Bazley against Temple for masses 3/2, 1 and 200 and charges −1, −1 and 20

In the 3D continuum (ħ = 1), three particles with masses 3/2, 1 and 200 and charges −1, −1 and 20 have
H = p₁²/3 + p₂²/2 + p₃²/400 + 1/r₁₂ − 20/r₁₃ − 20/r₂₃.
E is the bottom of the spectrum at zero total momentum.

Final and intermediate bounds are rounded outwards (lower ones down, upper ones up), with the masses around a fixed centre rounded up. Gaps come from the printed bounds.

1. Bazley's projection. Since p₃² = (p₁ + p₂)² = p₁²/2 − p₂² + 2((1/2)p₁ + p₂)², the kinetic energy is at least that of masses 1.50 and 1.01 around a fixed centre. Without 1/r₁₂ the ground state is exp(−30r₁₃ − 20.2r₂₃), at −300 − 202 = −502, and the next level is 303/2 higher. That alone gives E ≥ −502. The bare ground state has ⟨r₁₂⟩ = 3/60 + 3/40.4 − (3·30² + 7·30·20.2 + 3·20.2²)/(2·50.2³) ≤ 0.09199, so by Cauchy–Schwarz 1/r₁₂ is at least 1/0.09199 times its projector. That lifts this one state and leaves the next level where it is.
E ≥ −502 + min(1/0.09199, 303/2) ≥ −491.13. It also shows that H's second level is at least −350.5.

2. Unscreened exponents. For ψ = exp(−29.8r₁₃ − 19.9r₂₃),
Hψ/ψ = −11933483/24000 + 47/(3000r₁₃) − 0.0005/r₂₃ + 1/r₁₂ − 2.9651·cos θ, with θ the angle at 3.
1/r₁₃ has mean and standard deviation 29.8, and 1/r₂₃ has 19.9; cos θ has mean 0 and variance 1/3. These are independent. Particle 2's cloud has the potential 1/r − (19.9 + 1/r)e^(−39.8r), and ⟨1/r₁₂²⟩ = ∫k dk/((1 + k²/3552.16)(1 + k²/1584.04))².
⟨1/r₁₂⟩ = 29.8·19.9·(29.8² + 3·29.8·19.9 + 19.9²)/49.7³ ≈ 14.79663
⟨1/r₁₂²⟩ = 2·593.02²·1284.05/492.03² − 8·593.02⁴·ln(29.8/19.9)/492.03³ ≈ 376.6296, so Var(1/r₁₂) ≈ 157.69
⟨1/(r₁₂r₁₃)⟩ = 29.8²·19.9·69.6/49.7² ≈ 497.9458, so their covariance is about 57.006
⟨1/(r₁₂r₂₃)⟩ = 19.9²·29.8·79.5/49.7² ≈ 379.8191, so their covariance is about 85.366
⟨cos θ/r₁₂⟩ = 593.02²/49.7³ ≈ 2.8646
H's mean is −11933483/24000 + (47/3000)·29.8 − 0.0005·19.9 + 14.79663, between −481.98 and −481.97, so E ≤ −481.97. Its variance, about ((47/3000)·29.8)² + (0.0005·19.9)² + 2.9651²/3 + 157.69 + (47/1500)·57.006 − 0.001·85.366 − 5.9302·2.8646, is at most 145.6.
Temple's inequality, mean − variance/(second level − mean), gives E ≥ −481.98 − 145.6/(481.97 − 350.5) ≥ −483.09.

3. Screened exponents. For ψ = exp(−29.5r₁₃ − 19.4r₂₃),
Hψ/ψ = −57765583/120000 − 223/(1200r₁₃) − 0.503/r₂₃ + 1/r₁₂ − 2.8615·cos θ.
1/r₁₃ has mean and standard deviation 29.5, and 1/r₂₃ has 19.4.
⟨1/r₁₂⟩ = 29.5·19.4·(29.5² + 3·29.5·19.4 + 19.4²)/48.9³ ≈ 14.50453
⟨1/r₁₂²⟩ = 2·572.3²·1246.61/493.89² − 8·572.3⁴·ln(29.5/19.4)/493.89³ ≈ 362.1213, so Var(1/r₁₂) ≈ 151.74
⟨1/(r₁₂r₁₃)⟩ = 29.5²·19.4·68.3/48.9² ≈ 482.2239, so their covariance is about 54.340
⟨1/(r₁₂r₂₃)⟩ = 19.4²·29.5·78.4/48.9² ≈ 364.0188, so their covariance is about 82.631
⟨cos θ/r₁₂⟩ = 572.3²/48.9³ ≈ 2.8011
H's mean is −57765583/120000 − (223/1200)·29.5 − 0.503·19.4 + 14.50453, between −482.12 and −482.11, so E ≤ −482.11. Its variance, about ((223/1200)·29.5)² + (0.503·19.4)² + 2.8615²/3 + 151.74 − (223/600)·54.340 − 1.006·82.631 − 5.723·2.8011, is at most 160.4.
Temple's inequality gives E ≥ −482.12 − 160.4/(482.11 − 350.5) ≥ −483.34.

4. Retuned exponents, aimed at Temple's bound. For ψ = exp(−29.7r₁₃ − 19.7r₂₃),
Hψ/ψ = −491.25045 − 0.0515/r₁₃ − 0.2015/r₂₃ + 1/r₁₂ − 2.92545·cos θ.
1/r₁₃ has mean and standard deviation 29.7, and 1/r₂₃ has 19.7.
⟨1/r₁₂⟩ = 29.7·19.7·(29.7² + 3·29.7·19.7 + 19.7²)/49.4³ ≈ 14.683575
⟨1/r₁₂²⟩ = 2·585.09²·1270.18/494² − 8·585.09⁴·ln(29.7/19.7)/494³ ≈ 370.99235, so Var(1/r₁₂) ≈ 155.38
⟨1/(r₁₂r₁₃)⟩ = 29.7²·19.7·69.1/49.4² ≈ 492.04325, so their covariance is about 55.941
⟨1/(r₁₂r₂₃)⟩ = 19.7²·29.7·79.1/49.4² ≈ 373.60397, so their covariance is about 84.338
⟨cos θ/r₁₂⟩ = 585.09²/49.4³ ≈ 2.8396
H's mean is −491.25045 − 0.0515·29.7 − 0.2015·19.7 + 14.683575, between −482.07 and −482.06, so E ≤ −482.06. Its variance, about (0.0515·29.7)² + (0.2015·19.7)² + 2.92545²/3 + 155.38 − 0.103·55.941 − 0.403·84.338 − 5.8509·2.8396, is at most 120.0.
Temple's inequality gives E ≥ −482.07 − 120.0/(482.06 − 350.5) ≥ −482.99.

Result: −482.99 ≤ E ≤ −482.11. Relative to the trial state's total binding, 482.11, the gaps are 4.1% (no repulsion), 1.9% (Bazley), 0.20% (Temple, unscreened exponents), 0.26% (Temple, screened exponents) and 0.18% (Temple, retuned exponents). A large basis gives −482.17 (uncertified), 0.82 above the lower bound and 0.06 below the upper. By Eckart's inequality, the ground state's weight in exp(−29.5r₁₃ − 19.4r₂₃) is at least (482.11 − 350.5)/(482.99 − 350.5) ≥ 0.9933.

Second case. Three particles with masses 3/2, 1 and 200 and charges −1/2, −1 and 20 have
H = p₁²/3 + p₂²/2 + p₃²/400 + 1/(2r₁₂) − 10/r₁₃ − 20/r₂₃.

1. Bazley's projection. Dropping p₃²/400 leaves the masses 3/2 and 1 around a fixed centre. Without 1/(2r₁₂) the ground state is exp(−15r₁₃ − 20r₂₃), at −75 − 200 = −275, and the next level is 225/4 higher. That alone gives E ≥ −275. The bare ground state has ⟨r₁₂⟩ = 3/30 + 3/40 − (3·15² + 7·15·20 + 3·20²)/(2·35³) ≤ 0.1287, so by Cauchy–Schwarz 1/(2r₁₂) is at least (1/2)/0.1287 times its projector.
E ≥ −275 + min((1/2)/0.1287, 225/4) ≥ −271.115. It also shows that H's second level is at least −218.75.

2. Unscreened exponents. For ψ = exp(−14.9r₁₃ − 19.9r₂₃),
Hψ/ψ = −16413203/60000 + 47/(6000r₁₃) − 0.0005/r₂₃ + 1/(2r₁₂) − 1.48255·cos θ, with θ the angle at 3.
1/r₁₃ has mean and standard deviation 14.9, and 1/r₂₃ has 19.9; cos θ has mean 0 and variance 1/3. These are independent. Particle 2's cloud has the potential 1/r − (19.9 + 1/r)e^(−39.8r), and ⟨1/r₁₂²⟩ = ∫k dk/((1 + k²/888.04)(1 + k²/1584.04))².
⟨1/r₁₂⟩ = 14.9·19.9·(14.9² + 3·14.9·19.9 + 19.9²)/34.8³ ≈ 10.60653
⟨1/r₁₂²⟩ = 2·296.51²·618.02/174² − 8·296.51⁴·ln(19.9/14.9)/174³ ≈ 192.7910, so Var(1/r₁₂) ≈ 80.293
⟨1/(r₁₂r₁₃)⟩ = 14.9²·19.9·54.7/34.8² ≈ 199.5512, so their covariance is about 41.514
⟨1/(r₁₂r₂₃)⟩ = 19.9²·14.9·49.7/34.8² ≈ 242.1533, so their covariance is about 31.083
⟨cos θ/r₁₂⟩ = 296.51²/34.8³ ≈ 2.0861
H's mean is −16413203/60000 + (47/6000)·14.9 − 0.0005·19.9 + (1/2)·10.60653, between −268.144 and −268.143, so E ≤ −268.143. Its variance, about ((47/6000)·14.9)² + (0.0005·19.9)² + 1.48255²/3 + (1/4)·80.293 + (47/6000)·41.514 − 0.0005·31.083 − 1.48255·2.0861, is at most 18.04.
Temple's inequality, mean − variance/(second level − mean), gives E ≥ −268.144 − 18.04/(268.143 − 218.75) ≥ −268.510.

3. Screened exponents. For ψ = exp(−14.6r₁₃ − 19.8r₂₃),
Hψ/ψ = −805759/3000 − 581/(3000r₁₃) − 0.101/r₂₃ + 1/(2r₁₂) − 1.4454·cos θ.
1/r₁₃ has mean and standard deviation 14.6, and 1/r₂₃ has 19.8.
⟨1/r₁₂⟩ = 14.6·19.8·(14.6² + 3·14.6·19.8 + 19.8²)/34.4³ ≈ 10.456355
⟨1/r₁₂²⟩ = 2·289.08²·605.2/178.88² − 8·289.08⁴·ln(19.8/14.6)/178.88³ ≈ 187.45287, so Var(1/r₁₂) ≈ 78.118
⟨1/(r₁₂r₁₃)⟩ = 14.6²·19.8·54.2/34.4² ≈ 193.30955, so their covariance is about 40.647
⟨1/(r₁₂r₂₃)⟩ = 19.8²·14.6·49/34.4² ≈ 237.00769, so their covariance is about 29.972
⟨cos θ/r₁₂⟩ = 289.08²/34.4³ ≈ 2.0529
H's mean is −805759/3000 − (581/3000)·14.6 − 0.101·19.8 + (1/2)·10.456355, between −268.186 and −268.185, so E ≤ −268.185. Its variance, about ((581/3000)·14.6)² + (0.101·19.8)² + 1.4454²/3 + (1/4)·78.118 − (581/3000)·40.647 − 0.101·29.972 − 1.4454·2.0529, is at most 18.36.
Temple's inequality gives E ≥ −268.186 − 18.36/(268.185 − 218.75) ≥ −268.558.

4. Retuned exponents, aimed at Temple's bound. For ψ = exp(−14.8r₁₃ − 19.9r₂₃),
Hψ/ψ = −6541343/24000 − 89/(1500r₁₃) − 0.0005/r₂₃ + 1/(2r₁₂) − 1.4726·cos θ.
1/r₁₃ has mean and standard deviation 14.8, and 1/r₂₃ has 19.9.
⟨1/r₁₂⟩ = 14.8·19.9·(14.8² + 3·14.8·19.9 + 19.9²)/34.7³ ≈ 10.56367
⟨1/r₁₂²⟩ = 2·294.52²·615.05/176.97² − 8·294.52⁴·ln(19.9/14.8)/176.97³ ≈ 191.2728, so Var(1/r₁₂) ≈ 79.682
⟨1/(r₁₂r₁₃)⟩ = 14.8²·19.9·54.6/34.7² ≈ 197.6561, so their covariance is about 41.314
⟨1/(r₁₂r₂₃)⟩ = 19.9²·14.8·49.5/34.7² ≈ 240.9429, so their covariance is about 30.726
⟨cos θ/r₁₂⟩ = 294.52²/34.7³ ≈ 2.0761
H's mean is −6541343/24000 − (89/1500)·14.8 − 0.0005·19.9 + (1/2)·10.56367, between −268.163 and −268.162, so E ≤ −268.162. Its variance, about ((89/1500)·14.8)² + (0.0005·19.9)² + 1.4726²/3 + (1/4)·79.682 − (89/1500)·41.314 − 0.0005·30.726 − 1.4726·2.0761, is at most 15.90.
Temple's inequality gives E ≥ −268.163 − 15.90/(268.162 − 218.75) ≥ −268.485.

Result: −268.485 ≤ E ≤ −268.185. Relative to the trial state's total binding, 268.185, the gaps are 2.5% (no repulsion), 1.1% (Bazley), 0.12% (Temple, unscreened exponents), 0.14% (Temple, screened exponents) and 0.11% (Temple, retuned exponents). A large basis gives −268.198 (uncertified). By Eckart's inequality, the ground state's weight in exp(−14.6r₁₃ − 19.8r₂₃) is at least (268.185 − 218.75)/(268.485 − 218.75) ≥ 0.9939.